Delsarte–Yudin bounds for 51 axes on ℝP² with the flat-topped repulsion exp(−(r/0.6)³)

N = 51 undirected axes in ℝ³ act as classical particles. Two at an angle θ have the distance r = sin θ. The energy E sums exp(−(r/0.6)³) over all 1275 pairs, and E₀ is its minimum. Particles may coincide.

Bounds are rounded outwards (lower ones down, upper ones up). Gaps and the slack on the trial come from the printed bounds.

Write exp(−(r/0.6)³) as f(t), with t = cos²θ. The zonal polynomials of ℝP² are P₁ = (3t − 1)/2, P₂ = (35t² − 30t + 3)/8, P₃ = (231t³ − 315t² + 105t − 5)/16, P₄ = (6435t⁴ − 12012t³ + 6930t² − 1260t + 35)/128, P₅ = (46189t⁵ − 109395t⁴ + 90090t³ − 30030t² + 3465t − 63)/256, … By the addition theorem, each structure factor S_k = 1 + (2/51) Σ_pairs P_k(t) is a sum of squares. For h = Σ c_k P_k,
E = 1300.5 c₀ − 25.5 h(1) + Σ_pairs (f − h) + 25.5 Σ_(k≥1) c_k S_k,
so E₀ ≥ 1300.5 c₀ − 25.5 h(1) if h ≤ f and c₁, c₂, … ≥ 0. Numerically f = 0.194 + 0.567 P₁ + 0.303 P₂ + 0.0217 P₃ − 0.0463 P₄ − 0.0257 P₅ − 0.00743 P₆ + … The negative P₄ term rules out h = f.

Linear programs find h, and interval arithmetic proves h ≤ f. The dual optimum (uncertified) gives a particle w partners at each contact point t, and its first negative S_k shows the least degree worth trying next.
degree | t (w) with w ≥ 0.01 | f(t) | lower bound | next S_k ≤ −0.002 (k ≤ 30) | seconds
1 | 0.32 (50) | 0.075 | 95 | S₂ = −18 | 0.06
2 | 0 (21.1), 0.526 (27.3), 1 (1.7) | 0.01, 0.221, 1 | 200.93 | S₃ = −9.5 | 0.03
3 | 0 (18.1), 0.429 (27.8), 1 (4.1) | 0.01, 0.136, 1 | 204.90 | S₅ = −2.1 | 0.04
5 | 0.007 (18.8), 0.437 (27.1), 1 (4) | 0.01, 0.141, 1 | 205.28 | – | 0.05

The best of 300 descents puts the particles on 10 sites, to within r = 0.02: 1 site holding 6 and 9 sites holding 5. Pairs of sites lie at t = 0 (×9), 0.005 (×6), 0.058 (×3), 1/4 (×3), 0.379 (×6), 0.466 (×12), 0.476 (×6). Its S_k start 0.0064, 0.016, 1.1, 16, 0.66, 2.7. Its verified energy gives 205.28 ≤ E₀ ≤ 207.37. Random positions average 247.41, so the correlation energy (the amount that the upper bound saves) is 40.04. Relative to the correlation energy, the gap is 281% at degree 1, 16% at 2, 6.2% at 3 and 5.2% at 5.

A short certificate is exactly
h = 0.17741 + 0.5136 P₁ + 0.2693 P₂ + 0.0319 P₃ + 0.0077 P₅,
with h ≤ f proved on 19 subintervals. It has h(1) = 0.99991 against f(1) = 1, so E₀ ≥ 205.22. Its slack on the trial is 2.15. From unrounded values, the S_k supply 56.5% of that, including S₁ (3.9%), S₂ (5.2%), S₃ (41.3%) and S₅ (6.1%). The table shares out the rest, assigning the trial's pairs to the nearest local minimum of f − h.
t | P₁, P₂, P₃, P₅ | f | h | pairs | share of slack
0.006 | −0.491, 0.353, −0.274, −0.169 | 0.01017 | 0.01017 | 465 | 4.2%
0.437 | 0.156, −0.428, 0.0005, −0.073 | 0.14146 | 0.14140 | 705 | 38.9%
1 | 1, 1, 1, 1 | 1.00000 | 0.99991 | 105 | 0.4%

The same h gives E₀ ≥ 0.088705N² − 0.499955N for every N.
N | lower | trial's sites × occupancy | upper
49 | 188.48 | 9×5 + 1×4 | 190.68
50 | 196.76 | 1×6 + 8×5 + 1×4 | 198.97
51 | 205.22 | 1×6 + 9×5 | 207.37
52 | 213.86 | 8×5 + 3×4 | 216.76
53 | 222.67 | 3×6 + 7×5 | 224.96

Must particles come close? If all pairs have r ≥ r₀, h ≤ f is only needed there, and degree 30 gives E ≥ 205.38 for r₀ = 0.02, E ≥ 206.08 for r₀ = 0.05 and E ≥ 209.54 for r₀ = 0.1. The last exceeds the upper bound, so every ground state has a pair with r < 0.1.